What the relaxed density matrices get wrong

Example 1: cyanic acid, in 6-31G

Cyanic acid (CHNO, SMILES OC#N). Its nuclei are fixed at these points, in Å:
O 0.107 −1.095 0
C 0.009 0.178 0
N −0.024 1.319 0
H −0.746 −1.544 0
We keep 16 electrons in 26 localized RHF/6-31G orbitals, and freeze 6 core electrons. Filled in Hartree–Fock: 1 = sp(O), 2 = pz(O), 3 = σ(O–C), 4 = σ(O–H), 5 = σ(C–N), 6 = π(C–N), 7 = πz(C–N), 8 = sp(N). Empty: 9 = σ*(O–C), 10 = σ*(O–H), 11 = σ*(C–N), 12 = π*(C–N), 13 = πz*(C–N). Outer (empty, and beyond the valence shells): 14–17 = s, px, py, pz on O; 18–21 = s, px, py, pz on C; 22–25 = s, px, py, pz on N; 26 = s on H.

H is the Hamiltonian in these orbitals, defined by its integrals rounded to doubles, and E₀ is its lowest singlet energy, in this finite basis and not the continuum. Energies are in millihartree, measured from the Hartree–Fock energy, rounded to −167.63332 hartree. Hartree–Fock means the solution that our iterations reach, which need not be the lowest. Bounds are proved, rounding errors included, and other numbers are only computed. The bounds are rounded outwards, and the windows between them come from the printed numbers. A solve can stop short of its optimum, usually by under 0.1 millihartree, so two solves of the same program can differ slightly.

A lower bound L comes from a semidefinite program that writes H − L as a sum of squares, plus terms that vanish at this electron number and spin. The P, Q and G conditions supply the squares O†O in which O is a sum of terms a_p a_q (P), of terms a†_p a†_q (Q), or of terms a†_p a_q and a constant (G). The T2′ condition supplies (C + u)†(C + u) + (C + v)(C + v)†, whose three-body parts cancel. Here C is a sum of cubic terms a†_p a_q a_r, and u and v are sums of single annihilators. We use the doublet part of T2′, in which C has spin ½ and is a sum of terms E_pq a_r, where E_pq = a†_p↑ a_q↑ + a†_p↓ a_q↓. The dual program minimizes the energy over one- and two-electron density matrices that give the vanishing terms a zero mean and no allowed square a negative one. No real state need have these relaxed density matrices. A square's mean is a quadratic form in its coefficients, so each condition says that this form's matrix has no negative eigenvalue. To write it, we normal-order the terms with respect to Hartree–Fock, and count distinct products of spin-orbital operators as orthonormal.

An upper bound comes from a trial state, for which we try two or more choices of orbitals and starting point, suggested by a rough solve with T2′, and keep the most promising. Apart from the bound, we compute the state's second-order perturbation correction, from a random sample of its terms if there are too many to sum. After the rough solve, each solve starts near the trial state's density matrices or from an earlier solution, so a relaxed value that hardly affects the lower bound can stay too close to the trial state's.

A selected-CI trial state of about 2 million determinants in localized orbitals gives E₀ ≤ −333.6, and second-order perturbation theory would lower its energy by 1.7. In the tables of lower bounds, each row adds its own conditions to P, Q and G. Some rows restrict the index triples pqr of C, but not u and v. Occupied means filled in Hartree–Fock, and outer orbitals are the empty ones beyond the valence shells. Before the bound comes the lowest eigenvalue of the added matrix at the relaxed density matrices of P, Q and G, in thousandths. A negative eigenvalue is a violation, and any above −0.05 is shown as 0.
conditions | T2′ triples | lowest eigenvalue | E₀ ≥ | window
(a) P, Q and G alone | 0 | – | −416.8 | 83.2
(b) T2′ with no outer index | 2197 | −25.8 | −395.3 | 61.7
(c) T2′ in full | 17576 | −34.0 | −338.1 | 4.5

To see how each relaxation gets below the truth, we compare its density matrices with the trial state's, which are themselves only approximate. Write H as its Hartree–Fock energy plus the Fock operator and the repulsion, both normal-ordered with respect to Hartree–Fock. The class (pq|rs) holds the repulsion's terms that move one electron from q to p and another from s to r, and their adjoints, where f is a filled spin orbital and e an empty one. These are their means.
part of H | trial state | (a) | (b) | (c)
Fock operator | 370.8 | 512.1 | 482.1 | 389.6
(fe|fe), double excitations | −653.0 | −827.4 | −782.4 | −665.7
(fe|ef), exchange between a hole and a particle | 156.5 | 214.5 | 197.4 | 160.4
(ff|ee), attraction between a hole and a particle | −389.6 | −954.4 | −719.2 | −413.4
(ff|ff), scattering of two holes | 103.6 | 345.7 | 238.1 | 109.9
(ee|ee), scattering of two particles | 104.9 | 344.3 | 235.4 | 111.5
(ff|fe), a hole making a particle–hole pair | −7.3 | −18.4 | −16.7 | −8.9
(ee|fe), a particle making a particle–hole pair | −19.6 | −33.2 | −30.0 | −21.5
total, before rounding | −333.7 | −416.8 | −395.2 | −338.1

The Fock operator charges for moving electrons. These are the changes in occupation from Hartree–Fock, in thousandths, for some of the orbitals.
orbital | trial state | (a) | (b) | (c)
1 sp(O) | −22 | −34 | −30 | −24
2 pz(O) | −27 | −49 | −47 | −30
3 σ(O–C) | −27 | −33 | −30 | −28
4 σ(O–H) | −27 | −33 | −31 | −28
5 σ(C–N) | −21 | −27 | −26 | −22
6 π(C–N) | −72 | −93 | −87 | −75
7 πz(C–N) | −68 | −91 | −90 | −71
8 sp(N) | −27 | −48 | −42 | −30
9 σ*(O–C) | 31 | 47 | 42 | 33
10 σ*(O–H) | 23 | 37 | 29 | 24
11 σ*(C–N) | 19 | 26 | 23 | 20
12 π*(C–N) | 72 | 91 | 88 | 75
14 outer s(O) | 4.8 | 7.2 | 7.0 | 5.1
15 outer px(O) | 8 | 11 | 10 | 8
18 outer s(C) | 3.3 | 8.2 | 7.9 | 3.7
19 outer px(C) | 4.4 | 7.6 | 7.8 | 4.7
22 outer s(N) | 7.0 | 9.7 | 9.9 | 7.3
23 outer px(N) | 5.2 | 8.3 | 8.1 | 5.6
26 outer s(H) | 1.5 | 3.5 | 3.4 | 1.7

Next we sort the amplitudes ⟨a†_a↑ a†_b↓ a_j↓ a_i↑⟩ of the double excitations by their size in the trial state. The entries are the sums of their squares, in thousandths.
size (leaving out those under 0.0003) | number | trial state | (a) | (b) | (c)
over 0.03 | 14 | 58.9 | 83.6 | 69.9 | 60.2
0.01 to 0.03 | 153 | 35.2 | 68.7 | 52.9 | 36.8
0.003 to 0.01 | 566 | 15.1 | 46.6 | 35.6 | 16.2
0.001 to 0.003 | 1288 | 4.38 | 23.8 | 18.1 | 4.95
0.0003 to 0.001 | 2418 | 0.85 | 9.5 | 6.6 | 1.0

Last, in each class, some of the single means that P, Q and G get most wrong. Each is of a†_p↑ a†_r↓ a_s↓ a_q↑, normal-ordered and in thousandths, and comes after its coefficient (pq|rs) in H.

Double excitations:
p,q,r,s | (pq|rs) | trial state | (a) | (b) | (c)
1,9,1,10: sp(O), σ*(O–C), sp(O), σ*(O–H) | −25 | 9.9 | 27.5 | 16.8 | 10.3
1,12,2,13: sp(O), π*(C–N), pz(O), πz*(C–N) | 24 | −12.8 | −30.4 | −19.4 | −13.7
2,13,2,13: pz(O), πz*(C–N), pz(O), πz*(C–N) | 44 | −25.4 | −44.5 | −34.9 | −26.6
2,13,4,12: pz(O), πz*(C–N), σ(O–H), π*(C–N) | −16 | 7.6 | 28.3 | 11.5 | 8.2
6,9,6,9: π(C–N), σ*(O–C), π(C–N), σ*(O–C) | 19 | −11.3 | −31.0 | −16.7 | −12.3
8,12,8,12: sp(N), π*(C–N), sp(N), π*(C–N) | 59 | −39.5 | −66.7 | −49.1 | −40.5
8,13,8,13: sp(N), πz*(C–N), sp(N), πz*(C–N) | 54 | −34.7 | −60.5 | −43.4 | −35.5

Exchange between a hole and a particle:
p,q,r,s | (pq|rs) | trial state | (a) | (b) | (c)
1,12,13,2: sp(O), π*(C–N), πz*(C–N), pz(O) | 24 | 2.5 | 6.9 | 4.0 | 2.8
2,13,12,4: pz(O), πz*(C–N), π*(C–N), σ(O–H) | −16 | −1.5 | −5.6 | −2.4 | −1.6

Attraction between a hole and a particle:
p,q,r,s | (pq|rs) | trial state | (a) | (b) | (c)
6,6,12,12: π(C–N), π(C–N), π*(C–N), π*(C–N) | 530 | −18.3 | −28.1 | −23.0 | −19.6
7,7,13,13: πz(C–N), πz(C–N), πz*(C–N), πz*(C–N) | 524 | −16.7 | −26.6 | −21.5 | −17.9
8,8,12,12: sp(N), sp(N), π*(C–N), π*(C–N) | 502 | −3.4 | −13.1 | −7.4 | −3.8
8,8,13,13: sp(N), sp(N), πz*(C–N), πz*(C–N) | 482 | −3.0 | −12.4 | −6.9 | −3.3

Scattering of two holes:
p,q,r,s | (pq|rs) | trial state | (a) | (b) | (c)
2,2,6,6: pz(O), pz(O), π(C–N), π(C–N) | 277 | 0.8 | 9.9 | 5.4 | 1.1
2,2,7,7: pz(O), pz(O), πz(C–N), πz(C–N) | 274 | 1.0 | 11.2 | 6.5 | 1.3
2,2,8,8: pz(O), pz(O), sp(N), sp(N) | 200 | 0.3 | 10.3 | 6.5 | 0.5
8,8,8,8: sp(N), sp(N), sp(N), sp(N) | 763 | 6.6 | 16.1 | 12.6 | 6.9

Scattering of two particles:
p,q,r,s | (pq|rs) | trial state | (a) | (b) | (c)
12,12,12,12: π*(C–N), π*(C–N), π*(C–N), π*(C–N) | 556 | 18.5 | 29.8 | 23.1 | 19.4
12,12,13,13: π*(C–N), π*(C–N), πz*(C–N), πz*(C–N) | 508 | 8.9 | 17.5 | 10.8 | 9.3
13,13,13,13: πz*(C–N), πz*(C–N), πz*(C–N), πz*(C–N) | 546 | 17.3 | 27.7 | 21.8 | 18.2

A hole making a particle–hole pair:
p,q,r,s | (pq|rs) | trial state | (a) | (b) | (c)
2,2,2,13: pz(O), pz(O), pz(O), πz*(C–N) | −114 | 1.0 | 3.6 | 2.3 | 1.2
5,7,8,13: σ(C–N), πz(C–N), sp(N), πz*(C–N) | −40 | 0.0 | 2.7 | 0.7 | 0.1

A particle making a particle–hole pair:
p,q,r,s | (pq|rs) | trial state | (a) | (b) | (c)
7,13,9,9: πz(C–N), πz*(C–N), σ*(O–C), σ*(O–C) | 119 | −0.3 | −2.2 | −1.0 | −0.4
7,10,13,10: πz(C–N), σ*(O–H), πz*(C–N), σ*(O–H) | 0 | 0.0 | 1.7 | 0.1 | 0.0

With P, Q and G alone, 14 of the 23 errors here that have a nonzero coefficient lower the energy. Over whole classes, that relaxation's errors are 141.3 in the Fock operator, −174.4 in the double excitations, 58.0 in the exchange, −564.8 + 242.1 + 239.4 = −83.3 in the attraction and scattering together, and −11.1 − 13.6 = −24.7 in the last two classes.

Example 2: formaldoxime with its C–N–O angle at 180°, in 6-31G

The definitions and methods carry over from above, with every symbol now referring to this example.

Formaldoxime (CH₃NO, SMILES C=NO), with its C–N–O angle set to 180°. Its nuclei are fixed at these points, in Å:
C −0.126 −1.317 0
N −0.046 −0.064 0
O 0.043 1.321 0
H4 −1.06 −1.872 0
H5 0.804 −1.857 0
H6 0.992 1.507 0
We keep 18 electrons in 30 localized RHF/6-31G orbitals, and freeze 6 core electrons. Filled in Hartree–Fock: 1 = σ(C–N), 2 = πz(C–N), 3 = σ(C–H4), 4 = σ(C–H5), 5 = p(N), 6 = σ(N–O), 7 = sp(O), 8 = pz(O), 9 = σ(O–H6). Empty: 10 = σ*(C–N), 11 = πz*(C–N), 12 = σ*(C–H4), 13 = σ*(C–H5), 14 = σ*(N–O), 15 = σ*(O–H6). Outer (empty, and beyond the valence shells): 16–19 = s, px, py, pz on C; 20–23 = s, px, py, pz on N; 24–27 = s, px, py, pz on O; 28 = s on H4; 29 = s on H5; 30 = s on H6.

Energies are in millihartree, measured from the Hartree–Fock energy, rounded to −168.66317 hartree.

The T1 condition supplies C†C + CC† with C a sum of terms a_p a_q a_r. For a singlet, T1 and T2′ each split by the spin of C, into a doublet and a quartet part. The quartet part of T2′ has no u or v, so it is plain T2.

A selected-CI trial state of about 2 million determinants in localized orbitals gives E₀ ≤ −353.7, and second-order perturbation theory would lower its energy by 2.9. In the tables of lower bounds, each row adds its own conditions to P, Q and G. T2′ there means its doublet part.
conditions | T2′ triples | lowest eigenvalue | E₀ ≥ | window
(a) P, Q and G alone | 0 | – | −459.2 | 105.5
(b) T2 quartet | – | −11.5 | −424.5 | 70.8
(c) T2′ with at least one index occupied | 17739 | −38.0 | −365.6 | 11.9
(d) T2′ in full | 27000 | −40.7 | −360.3 | 6.6

part of H | trial state | (a) | (b) | (c) | (d)
Fock operator | 412.4 | 620.1 | 583.2 | 465.9 | 441.9
(fe|fe), double excitations | −683.6 | −890.5 | −823.7 | −711.7 | −702.2
(fe|ef), exchange between a hole and a particle | 147.9 | 217.0 | 194.0 | 160.3 | 154.1
(ff|ee), attraction between a hole and a particle | −432.4 | −1236.5 | −1035.6 | −535.2 | −472.6
(ff|ff), scattering of two holes | 114.6 | 458.6 | 362.7 | 150.1 | 125.9
(ee|ee), scattering of two particles | 116.1 | 441.5 | 354.1 | 146.7 | 127.4
(ff|fe), a hole making a particle–hole pair | −6.7 | −37.0 | −27.3 | −13.3 | −9.1
(ee|fe), a particle making a particle–hole pair | −22.1 | −32.5 | −31.5 | −28.3 | −25.7
total, before rounding | −353.7 | −459.2 | −424.1 | −365.4 | −360.4
A total can fall slightly below its proved lower bound, as the relaxed density matrices aren't fully converged.

These are the changes in occupation from Hartree–Fock, in thousandths, for some of the orbitals.
orbital | trial state | (a) | (b) | (c) | (d)
1 σ(C–N) | −24 | −31 | −31 | −27 | −26
2 πz(C–N) | −94 | −116 | −117 | −103 | −98
3 σ(C–H4) | −28 | −46 | −43 | −32 | −30
5 p(N) | −34 | −118 | −96 | −56 | −41
6 σ(N–O) | −46 | −54 | −53 | −49 | −49
7 sp(O) | −20 | −37 | −35 | −24 | −22
8 pz(O) | −30 | −54 | −53 | −36 | −33
9 σ(O–H6) | −28 | −37 | −36 | −30 | −29
10 σ*(C–N) | 24 | 40 | 36 | 28 | 26
11 πz*(C–N) | 96 | 144 | 140 | 112 | 102
12 σ*(C–H4) | 25 | 40 | 37 | 29 | 27
13 σ*(C–H5) | 24 | 38 | 35 | 27 | 26
14 σ*(N–O) | 53 | 98 | 93 | 68 | 60
15 σ*(O–H6) | 26 | 44 | 41 | 29 | 28
16 outer s(C) | 2.8 | 6.1 | 5.4 | 3.4 | 3.2
17 outer px(C) | 4.0 | 6.2 | 5.7 | 4.6 | 4.5
20 outer s(N) | 3.8 | 8.9 | 7.7 | 4.8 | 4.3
21 outer px(N) | 14 | 18 | 18 | 15 | 15
24 outer s(O) | 6.1 | 9.3 | 8.3 | 6.6 | 6.5
25 outer px(O) | 7 | 10 | 10 | 8 | 8
28 outer s(H4) | 2.9 | 5.1 | 5.1 | 3.5 | 3.3

Next we sort the amplitudes ⟨a†_a↑ a†_b↓ a_j↓ a_i↑⟩ of the double excitations by their size in the trial state.
size (leaving out those under 0.0003) | number | trial state | (a) | (b) | (c) | (d)
over 0.03 | 11 | 65.4 | 89.8 | 81.2 | 68.8 | 66.6
0.01 to 0.03 | 140 | 41.3 | 86.2 | 68.8 | 46.2 | 44.1
0.003 to 0.01 | 685 | 19.6 | 64.3 | 43.4 | 22.9 | 21.8
0.001 to 0.003 | 1678 | 5.10 | 32.1 | 19.1 | 6.62 | 6.21
0.0003 to 0.001 | 3525 | 1.19 | 14.6 | 7.72 | 1.80 | 1.65

Last, in each class, some of the single means that P, Q and G get most wrong.

Double excitations:
p,q,r,s | (pq|rs) | trial state | (a) | (b) | (c) | (d)
2,14,6,11: πz(C–N), σ*(N–O), σ(N–O), πz*(C–N) | −18 | 19.5 | 40.3 | 30.0 | 20.6 | 20.3
3,10,3,13: σ(C–H4), σ*(C–N), σ(C–H4), σ*(C–H5) | −18 | 6.9 | 28.6 | 16.7 | 7.8 | 7.4
3,12,3,12: σ(C–H4), σ*(C–H4), σ(C–H4), σ*(C–H4) | 157 | −79.3 | −101.5 | −91.0 | −81.0 | −80.1
3,11,4,11: σ(C–H4), πz*(C–N), σ(C–H5), πz*(C–N) | 15 | −8.3 | −32.8 | −21.0 | −9.3 | −9.1
4,10,4,12: σ(C–H5), σ*(C–N), σ(C–H5), σ*(C–H4) | −17 | 6.3 | 26.9 | 15.2 | 7.0 | 6.7
4,13,4,13: σ(C–H5), σ*(C–H5), σ(C–H5), σ*(C–H5) | 157 | −78.5 | −100.4 | −90.2 | −80.2 | −79.3
5,10,5,10: p(N), σ*(C–N), p(N), σ*(C–N) | 33 | −19.9 | −40.9 | −33.3 | −24.2 | −21.7
5,14,5,14: p(N), σ*(N–O), p(N), σ*(N–O) | 34 | −39.7 | −79.2 | −72.6 | −53.5 | −44.4
8,11,8,11: pz(O), πz*(C–N), pz(O), πz*(C–N) | 26 | −19.5 | −38.3 | −34.8 | −23.1 | −21.3

Exchange between a hole and a particle:
p,q,r,s | (pq|rs) | trial state | (a) | (b) | (c) | (d)
5,11,11,5: p(N), πz*(C–N), πz*(C–N), p(N) | 18 | −0.6 | −5.3 | 0.7 | −0.1 | −0.6
5,12,12,5: p(N), σ*(C–H4), σ*(C–H4), p(N) | 19 | 1.5 | 5.5 | 3.3 | 2.0 | 1.8
5,13,13,5: p(N), σ*(C–H5), σ*(C–H5), p(N) | 17 | 1.2 | 4.8 | 2.9 | 1.7 | 1.5
8,11,11,8: pz(O), πz*(C–N), πz*(C–N), pz(O) | 26 | 3.8 | 9.5 | 7.1 | 5.2 | 4.7

Attraction between a hole and a particle:
p,q,r,s | (pq|rs) | trial state | (a) | (b) | (c) | (d)
5,5,11,11: p(N), p(N), πz*(C–N), πz*(C–N) | 494 | −2.8 | −23.0 | −15.8 | −5.5 | −3.5
5,5,14,14: p(N), p(N), σ*(N–O), σ*(N–O) | 534 | −4.1 | −21.6 | −20.3 | −8.4 | −5.5

Scattering of two holes:
p,q,r,s | (pq|rs) | trial state | (a) | (b) | (c) | (d)
2,2,5,5: πz(C–N), πz(C–N), p(N), p(N) | 482 | 3.1 | 14.9 | 12.9 | 5.3 | 3.7
5,5,5,5: p(N), p(N), p(N), p(N) | 671 | 7.4 | 20.8 | 17.4 | 11.8 | 8.9
5,5,8,8: p(N), p(N), pz(O), pz(O) | 330 | 0.3 | 15.8 | 10.6 | 2.5 | 0.9

Scattering of two particles:
p,q,r,s | (pq|rs) | trial state | (a) | (b) | (c) | (d)
11,11,11,11: πz*(C–N), πz*(C–N), πz*(C–N), πz*(C–N) | 536 | 31.9 | 48.6 | 44.3 | 36.1 | 32.9
11,11,14,14: πz*(C–N), πz*(C–N), σ*(N–O), σ*(N–O) | 434 | 4.0 | 18.8 | 17.3 | 6.4 | 4.7
14,14,14,14: σ*(N–O), σ*(N–O), σ*(N–O), σ*(N–O) | 760 | 14.5 | 26.8 | 25.5 | 17.7 | 15.8

A hole making a particle–hole pair:
p,q,r,s | (pq|rs) | trial state | (a) | (b) | (c) | (d)
1,5,5,10: σ(C–N), p(N), p(N), σ*(C–N) | −43 | 0.4 | 4.9 | 2.8 | 0.8 | 0.5
2,8,2,11: πz(C–N), pz(O), πz(C–N), πz*(C–N) | −26 | −4.9 | −9.2 | −8.1 | −5.7 | −5.5
2,11,5,5: πz(C–N), πz*(C–N), p(N), p(N) | −144 | 1.1 | 9.9 | 7.3 | 2.9 | 1.7
5,14,6,5: p(N), σ*(N–O), σ(N–O), p(N) | 36 | −0.5 | −6.3 | −3.7 | −1.1 | −0.7

A particle making a particle–hole pair:
p,q,r,s | (pq|rs) | trial state | (a) | (b) | (c) | (d)
1,14,11,11: σ(C–N), σ*(N–O), πz*(C–N), πz*(C–N) | −15 | 0.2 | −1.9 | −1.0 | −0.1 | 0.2
2,11,14,10: πz(C–N), πz*(C–N), σ*(N–O), σ*(C–N) | −24 | 0.3 | 2.8 | 1.8 | 0.7 | 0.5
5,14,12,14: p(N), σ*(N–O), σ*(C–H4), σ*(N–O) | 8 | 0.6 | 3.1 | 2.0 | 1.0 | 0.8
5,14,13,14: p(N), σ*(N–O), σ*(C–H5), σ*(N–O) | −8 | −0.5 | −2.6 | −1.7 | −0.9 | −0.7

With P, Q and G alone, 16 of the 29 errors here that have a nonzero coefficient lower the energy. Over whole classes, that relaxation's errors are 207.7 in the Fock operator, −206.9 in the double excitations, 69.1 in the exchange, −804.1 + 344.0 + 325.4 = −134.7 in the attraction and scattering together, and −30.3 − 10.4 = −40.7 in the last two classes.

Example 3: fulminic acid, in 6-31G

The definitions and methods carry over from above, with every symbol now referring to this example.

Fulminic acid (CHNO, SMILES C#[N+][O-]). Its nuclei are fixed at these points, in Å:
C 0 0 1.167
N 0 0 0.014
O 0 0 −1.164
H 0 0 2.209
We keep 16 electrons in 26 localized RHF/6-31G orbitals, and freeze 6 core electrons. Filled in Hartree–Fock: 1 = σ(C–N), 2 = πx(C–N), 3 = πy(C–N), 4 = σ(C–H), 5 = σ(N–O), 6 = s(O), 7 = px(O), 8 = py(O). Empty: 9 = σ*(C–N), 10 = πx*(C–N–O), 11 = πy*(C–N–O), 12 = σ*(C–H), 13 = σ*(N–O). Outer (empty, and beyond the valence shells): 14–17 = s, px, py, pz on C; 18–21 = s, px, py, pz on N; 22–25 = s, px, py, pz on O; 26 = s on H.

Energies are in millihartree, measured from the Hartree–Fock energy, rounded to −167.53621 hartree.

The T1 condition supplies C†C + CC† with C a sum of terms a_p a_q a_r. For a singlet, T1 and T2′ each split by the spin of C, into a doublet and a quartet part. The quartet part of T2′ has no u or v, so it is plain T2.

A selected-CI trial state of about 2 million determinants in localized orbitals gives E₀ ≤ −360.0, and second-order perturbation theory would lower its energy by 1.5. In the tables of lower bounds, each row adds its own conditions to P, Q and G. T2′ there means its doublet part.
conditions | T2′ triples | lowest eigenvalue | E₀ ≥ | window
(a) P, Q and G alone | 0 | – | −452.6 | 92.6
(b) T2 quartet | – | −13.0 | −421.2 | 61.2
(c) T2′ with at least one index occupied | 11744 | −31.1 | −369.9 | 9.9
(d) T2′ in full | 17576 | −34.5 | −365.2 | 5.2

part of H | trial state | (a) | (b) | (c) | (d)
Fock operator | 401.6 | 548.4 | 525.1 | 440.5 | 423.3
(fe|fe), double excitations | −692.4 | −884.6 | −819.8 | −715.6 | −705.5
(fe|ef), exchange between a hole and a particle | 180.7 | 251.7 | 225.8 | 192.1 | 185.3
(ff|ee), attraction between a hole and a particle | −443.6 | −1040.6 | −870.8 | −517.7 | −472.6
(ff|ff), scattering of two holes | 120.9 | 376.6 | 291.7 | 145.9 | 128.0
(ee|ee), scattering of two particles | 120.3 | 371.1 | 293.1 | 141.8 | 128.2
(ff|fe), a hole making a particle–hole pair | −21.7 | −33.4 | −27.8 | −27.1 | −23.6
(ee|fe), a particle making a particle–hole pair | −25.9 | −41.8 | −38.4 | −29.6 | −28.4
total, before rounding | −360.0 | −452.6 | −421.1 | −369.7 | −365.2

These are the changes in occupation from Hartree–Fock, in thousandths, for some of the orbitals.
orbital | trial state | (a) | (b) | (c) | (d)
1 σ(C–N) | −21 | −27 | −27 | −23 | −23
2 πx(C–N) | −69 | −89 | −89 | −76 | −73
4 σ(C–H) | −28 | −38 | −38 | −31 | −30
5 σ(N–O) | −29 | −33 | −32 | −30 | −30
6 s(O) | −18 | −25 | −26 | −20 | −20
7 px(O) | −58 | −89 | −83 | −67 | −62
9 σ*(C–N) | 20 | 30 | 27 | 22 | 21
10 πx*(C–N–O) | 101 | 125 | 127 | 113 | 107
12 σ*(C–H) | 20 | 33 | 29 | 23 | 22
13 σ*(N–O) | 33 | 46 | 47 | 37 | 35
14 outer s(C) | 3.4 | 8.0 | 7.4 | 4.1 | 3.8
15 outer px(C) | 5.5 | 9.2 | 8.5 | 6.3 | 5.9
18 outer s(N) | 3.0 | 7.7 | 6.4 | 3.6 | 3.3
19 outer px(N) | 7 | 10 | 9 | 8 | 7
22 outer s(O) | 8 | 11 | 10 | 8 | 8
23 outer px(O) | 12 | 16 | 15 | 13 | 13
26 outer s(H) | 2.4 | 4.5 | 4.2 | 2.7 | 2.6

Next we sort the amplitudes ⟨a†_a↑ a†_b↓ a_j↓ a_i↑⟩ of the double excitations by their size in the trial state.
size (leaving out those under 0.0003) | number | trial state | (a) | (b) | (c) | (d)
over 0.03 | 25 | 75.0 | 111 | 98.7 | 79.8 | 77.1
0.01 to 0.03 | 131 | 33.2 | 62.0 | 50.9 | 35.7 | 34.7
0.003 to 0.01 | 539 | 17.4 | 50.5 | 35.1 | 19.5 | 18.8
0.001 to 0.003 | 1106 | 3.77 | 21.4 | 12.8 | 4.49 | 4.26
0.0003 to 0.001 | 1556 | 0.57 | 7.7 | 3.4 | 0.74 | 0.70

Last, in each class, some of the single means that P, Q and G get most wrong.

Double excitations:
p,q,r,s | (pq|rs) | trial state | (a) | (b) | (c) | (d)
2,10,2,10: πx(C–N), πx*(C–N–O), πx(C–N), πx*(C–N–O) | 148 | −108.6 | −124.4 | −121.5 | −111.7 | −110.0
4,11,4,11: σ(C–H), πy*(C–N–O), σ(C–H), πy*(C–N–O) | 36 | −15.7 | −37.8 | −30.0 | −16.8 | −16.4
4,12,4,12: σ(C–H), σ*(C–H), σ(C–H), σ*(C–H) | 156 | −73.1 | −90.8 | −81.5 | −74.5 | −73.7
6,13,6,22: s(O), σ*(N–O), s(O), outer s(O) | −25 | 7.8 | 25.2 | 16.8 | 8.2 | 8.2
7,10,7,10: px(O), πx*(C–N–O), px(O), πx*(C–N–O) | 84 | −65.7 | −83.4 | −79.7 | −68.9 | −66.8
7,10,8,11: px(O), πx*(C–N–O), py(O), πy*(C–N–O) | 71 | −50.0 | −71.4 | −63.9 | −52.5 | −51.1
8,13,8,13: py(O), σ*(N–O), py(O), σ*(N–O) | 33 | −16.6 | −33.3 | −29.4 | −18.6 | −17.4

Exchange between a hole and a particle:
p,q,r,s | (pq|rs) | trial state | (a) | (b) | (c) | (d)
7,10,10,7: px(O), πx*(C–N–O), πx*(C–N–O), px(O) | 84 | 11.1 | 16.6 | 13.5 | 12.5 | 11.9
7,10,11,8: px(O), πx*(C–N–O), πy*(C–N–O), py(O) | 71 | 12.9 | 21.2 | 15.4 | 14.0 | 13.4

Attraction between a hole and a particle:
p,q,r,s | (pq|rs) | trial state | (a) | (b) | (c) | (d)
2,2,10,10: πx(C–N), πx(C–N), πx*(C–N–O), πx*(C–N–O) | 514 | −18.1 | −29.7 | −27.6 | −21.0 | −19.8
4,4,13,13: σ(C–H), σ(C–H), σ*(N–O), σ*(N–O) | 221 | −0.3 | −9.3 | −5.6 | −0.6 | −0.3
7,7,10,10: px(O), px(O), πx*(C–N–O), πx*(C–N–O) | 381 | −9.4 | −18.4 | −17.9 | −10.9 | −9.9

Scattering of two holes:
p,q,r,s | (pq|rs) | trial state | (a) | (b) | (c) | (d)
2,2,7,7: πx(C–N), πx(C–N), px(O), px(O) | 324 | 2.9 | 13.4 | 9.8 | 4.6 | 3.6
3,3,7,7: πy(C–N), πy(C–N), px(O), px(O) | 316 | 2.0 | 11.7 | 9.3 | 3.5 | 2.5

Scattering of two particles:
p,q,r,s | (pq|rs) | trial state | (a) | (b) | (c) | (d)
10,10,10,10: πx*(C–N–O), πx*(C–N–O), πx*(C–N–O), πx*(C–N–O) | 521 | 23.4 | 34.9 | 32.3 | 26.8 | 24.6
10,10,11,11: πx*(C–N–O), πx*(C–N–O), πy*(C–N–O), πy*(C–N–O) | 483 | 13.4 | 21.7 | 20.8 | 15.7 | 13.9
11,11,13,13: πy*(C–N–O), πy*(C–N–O), σ*(N–O), σ*(N–O) | 475 | 3.4 | 9.9 | 8.5 | 3.8 | 3.7
13,13,13,13: σ*(N–O), σ*(N–O), σ*(N–O), σ*(N–O) | 814 | 5.3 | 11.7 | 10.6 | 6.3 | 5.7

A hole making a particle–hole pair:
p,q,r,s | (pq|rs) | trial state | (a) | (b) | (c) | (d)
7,7,7,10: px(O), px(O), px(O), πx*(C–N–O) | 143 | −4.9 | −9.2 | −7.9 | −6.0 | −5.4
7,10,8,8: px(O), πx*(C–N–O), py(O), py(O) | 122 | −4.0 | −8.2 | −6.2 | −4.8 | −4.3

A particle making a particle–hole pair:
p,q,r,s | (pq|rs) | trial state | (a) | (b) | (c) | (d)
7,10,11,11: px(O), πx*(C–N–O), πy*(C–N–O), πy*(C–N–O) | −37 | 2.7 | 5.6 | 4.8 | 3.3 | 2.9
7,10,11,24: px(O), πx*(C–N–O), πy*(C–N–O), outer py(O) | −34 | −0.4 | 2.0 | 0.5 | −0.2 | −0.3
8,10,11,10: py(O), πx*(C–N–O), πy*(C–N–O), πx*(C–N–O) | −4 | 0.4 | −2.0 | −0.2 | 0.3 | 0.4

With P, Q and G alone, 14 of the 23 errors here that have a nonzero coefficient lower the energy. Over whole classes, that relaxation's errors are 146.8 in the Fock operator, −192.2 in the double excitations, 71.0 in the exchange, −597.0 + 255.7 + 250.8 = −90.5 in the attraction and scattering together, and −11.7 − 15.9 = −27.6 in the last two classes.